Casimir bounds for spins 2 on a centred tetrahedron

All 5 sites have spin s = 2. H = Σ J Sᵢ·Sⱼ over 10 bonds:
J = 1 on 1–2, 1–3, 1–4, 2–3, 2–4, 3–4
J = −1 on 1–5, 2–5, 3–5, 4–5
Bound E₀, the lowest of its 3125 energies, by splitting H into solvable pieces.

Bounds are rounded outwards (lower ones down, upper ones up). Gaps come from the printed bounds.

If H is a sum of pieces, E₀ is at least the sum of their lowest eigenvalues. S(A) sums the spins on the sites A, so S(A)² = Σ s(s+1) + 2Σ Sᵢ·Sⱼ. Two such spins of sizes a and b, coupled to c (written a ⊗ b → c), have S(A)·S(B) = [c(c+1) − a(a+1) − b(b+1)]/2. Images are under the 24 symmetries generated by (3 4), (1 2) and (2 3).

Minimizing each bond, E₀ ≥ −6×2×(2 + 1) − 4×2×2 = −52. That would need S₁·S(2,3,4) = −3×6 = −18, below its minimum −14.

A star is a site with some of its neighbours. A linear program shares the couplings among stars:
  0.5 S₁·S(2,3,4) ≥ −0.5×2×(6 + 1) = −7; likewise S₂·S(1,3,4), S₃·S(1,2,4) and S₄·S(1,2,3)
  −S₁·S₅ ≥ −2×2 = −4; likewise S₂·S₅, S₃·S₅ and S₄·S₅
Pairs in several pieces get their full J: 2×0.5 = 1 on 1–2 (and pairs equivalent by symmetry). So E₀ ≥ −4×7 − 4×4 = −44. No weights do better: ⟨Sᵢ·Sⱼ⟩ = −14/3 on 1–2, 1–3, 1–4, 2–3, 2–4, 3–4; 4 on 1–5, 2–5, 3–5, 4–5 obeys all such inequalities at this energy. But it makes S(1,2,3,4)² = 24 + 2×(−6×14/3) = −32, below its minimum 0.

Adding cliques:
  0.5 S(1,2,3,4)² ≥ 0
  −S₁·S₅ ≥ −2×2 = −4; likewise S₂·S₅, S₃·S₅ and S₄·S₅
Subtract the squares' s(s+1) terms, 2×6 = 12. So E₀ ≥ −4×4 − 12 = −28. Bicliques such as S(1,2)·S(3,4,5) gain nothing.

S(A)², S(B)² and S(A)·S(B) commute, so mixed pieces are solvable too, bonded or not:
  −S₅·S(1,2,3,4) + 0.5 S(1,2,3,4)² is least at 2 ⊗ 2 → 4: −4 + 0.5×6 = −1
Subtract the squares' s(s+1) terms, 2×6 = 12. So E₀ ≥ −1 − 12 = −13.

Any state's mean energy bounds E₀ from above. A collinear state with 2 down frustrates 1–3, 1–4, 2–5, 3–4 and gives −6×4 + 4×4 = −8. In a coupled state Sᵢ acts as gᵢS(A) (projection theorem), with g = 1 at first. Joining A to B adds the energy K times the product S(A)·S(B), where K = Σ J gᵢgⱼ over the bonds between them:
  Align S(4,5) to 4: g = 1/2, inner bonds −1×4 = −4.
  S₂ with S₃, 2 ⊗ 2 → 2: product (6 − 6 − 6)/2 = −3, K = 1, energy −3; g scales by 1/2 and 1/2.
  S₁ with S(2,3), 2 ⊗ 2 → 0: product (0 − 6 − 6)/2 = −6, K = 2×1×(1/2) = 1, energy −6.
So E₀ ≤ −4 − 3 − 6 = −13, with S = 4 carried by S(4,5).

method | certified E₀ | relative gap to −13.000
10 bonds | ≥ −52.000 | 300%
+ 55 stars | ≥ −44.000 | 238%
+ 16 cliques | ≥ −28.000 | 115%
+ 25 bicliques | ≥ −28.000 | 115%
1 piece as above | ≥ −13.000 | 0
SDP, ⟨O†O⟩ ≥ 0 for O linear in the spins (2 moments, <0.1 s) | ≥ −15.001 | 15%
SDP, O quadratic (9 moments, <0.1 s) | ≥ −13.126 | 0.97%
collinear | ≤ −8.000 | 38%
coupled | ≤ −13.000 | 0

The bounds meet: E₀ = −13 exactly, and the coupled state minimizes every piece of the last split at once.